Hydrogen in a spherical cavity with a harmonic potential: hypervirial bounds

In atomic units, H = −½∇² − 1/r + 0.03125r² acts in the 3D continuum region r < 2, with ψ = 0 at r = 2. Use moments of the density to locate E, the lowest level with ℓ = 1, and its force on the wall at r = R = 2, meaning −∂E/∂R at fixed potential. Levels are counted within that sector.

Bounds, including intermediate ones, are rounded outwards (lower ones down, upper ones up). Gaps come from the printed numbers.

With r = 2x and e = 8E, u = r × (radial function) obeys −u″ + Qu = eu, where Q = 2/x² − 4/x + x². Let ∫u² dx = 1 and w = u′(1)². For g(0) = 0, the commutator with g∂ + ∂g gives ⟨Dg⟩ = g(1)w, where Dg = ½g‴ + 2(e − Q)g′ − Q′g. So
  g = x: w = 2e + 4⟨1/x⟩ − 4⟨x²⟩
  g = x²: w = 4e⟨x⟩ − 4⟨1/x⟩ + 12 − 6⟨x³⟩
  g = x³: w = 6e⟨x²⟩ − 5 + 20⟨x⟩ − 8⟨x⁴⟩
  g = x⁴: w = 8e⟨x³⟩ + 28⟨x²⟩ − 10⟨x⁵⟩
  g = x⁵: w = 10e⟨x⁴⟩ + 14⟨x²⟩ + 36⟨x³⟩ − 12⟨x⁶⟩
  g = x⁶: w = 12e⟨x⁵⟩ + 40⟨x³⟩ + 44⟨x⁴⟩ − 14⟨x⁷⟩
  g = x⁷: w = 14e⟨x⁶⟩ + 81⟨x⁴⟩ + 52⟨x⁵⟩ − 16⟨x⁸⟩
  g = x⁸: w = 16e⟨x⁷⟩ + 140⟨x⁵⟩ + 60⟨x⁶⟩ − 18⟨x⁹⟩
If Dg > 0 inside and g(1) ≤ 0, the two sides have opposite signs, so no level has that e. Dg is linear in e, so checking two energies excludes all between. The windows below are placed knowing the levels, from local-energy bounds.

The term 0.03125r² is at least 0. Removing the wall at r = 2 lowers every level, to the Coulomb level n = 1 + 1 = 2, so E ≥ −1²/(2·2²) = −0.1250. The search therefore starts at e = −1.

g = x − 3x² + 2x³ has g(1) = 0 and
  x·Dg = e(2x − 12x² + 12x³) + 16 − 46x + 40x² − 4x³ + 18x⁴ − 16x⁵.
At e = −1 that is 16 − 48x + 52x² − 16x³ + 18x⁴ − 16x⁵, whose coefficients of x^j(1 − x)^(5 − j) are 16, 32, 20, 12, 30, 6.
At e = 5 that is 16 − 36x − 20x² + 56x³ + 18x⁴ − 16x⁵, which stays above 0.28 on 0 < x < 1, coming closest near x = 0.57.
This excludes −1 ≤ e ≤ 5.

g = x + x² − 19x⁴ + 27x⁵ − 10x⁶ has g(1) = 0 and
  x·Dg = e(2x + 4x² − 152x⁴ + 270x⁵ − 120x⁶) + 12x − 158x³ + 566x⁴ − 440x⁵ + 190x⁶ − 324x⁷ + 140x⁸.
At e = 5 that is 22x + 20x² − 158x³ − 194x⁴ + 910x⁵ − 410x⁶ − 324x⁷ + 140x⁸, which stays above 5.9x on 0 < x < 1, coming closest near x = 1.
At e = 8 that is 28x + 32x² − 158x³ − 650x⁴ + 1720x⁵ − 770x⁶ − 324x⁷ + 140x⁸, which stays above 1.3x on 0 < x < 1, coming closest near x = 0.57.
This excludes 5 ≤ e ≤ 8.

g = x + x² − 62x³ + 15x⁴ + 672x⁵ − 1494x⁶ + 1209x⁷ − 342x⁸ has g(1) = 0 and
  x·Dg = e(2x + 4x² − 372x³ + 120x⁴ + 6720x⁵ − 17928x⁶ + 16926x⁷ − 5472x⁸) + 322x − 1240x² + 9824x³ − 35574x⁴ + 32689x⁵ + 14838x⁶ − 28584x⁷ + 20916x⁸ − 19344x⁹ + 6156x¹⁰.
At e = 22 that is 366x − 1152x² + 1640x³ − 32934x⁴ + 180529x⁵ − 379578x⁶ + 343788x⁷ − 99468x⁸ − 19344x⁹ + 6156x¹⁰, which stays above 2.9x on 0 < x < 1, coming closest near x = 1.
At e = 30 that is 382x − 1120x² − 1336x³ − 31974x⁴ + 234289x⁵ − 523002x⁶ + 479196x⁷ − 143244x⁸ − 19344x⁹ + 6156x¹⁰, which stays above 2.9x on 0 < x < 1, coming closest near x = 1.
This excludes 22 ≤ e ≤ 30.

Local-energy bounds show that the lowest level is the only one between e = 8 and 22, with the next Δ ≈ 37.5 higher. For each degree of g, linear programs extend chains of excluded windows inwards from those two values until the steps become small, each aimed part of the way to the known level and checked exactly. On what is left, any g with g(1) = 1 puts w between the extremes of Dg.
degree | new windows | e ≥ | e ≤ | gap/Δ | w ≥ | w ≤ | seconds
4 | 0 | 8 | 22 | 0.37 | 21 | 52 | 0.06
6 | 2 | 9 | 22 | 0.35 | 25 | 52 | 0.1
8 | 14 | 12.6 | 13.9 | 0.035 | 31.6 | 34.1 | 0.4
10 | 13 | 12.908 | 12.986 | 0.0021 | 32.22 | 32.38 | 0.5
12 | 16 | 12.9574 | 12.9620 | 1.2e-4 | 32.3198 | 32.3295 | 0.7
14 | 12 | 12.95865 | 12.95893 | 7.5e-6 | 32.32240 | 32.32300 | 0.7
The best of these give 1.619831 ≤ E ≤ 1.619867, and the force w/(2R³) = w/16 lies between 2.020150 and 2.020188.

The eigenfunction has e ≈ 12.96, ⟨1/x⟩ ≈ 1.951, ⟨x⟩ ≈ 0.5690 and ⟨x²⟩ ≈ 0.3497 (uncertified), so the first relation reads w ≈ 25.92 + 7.80 − 1.40 ≈ 32.3.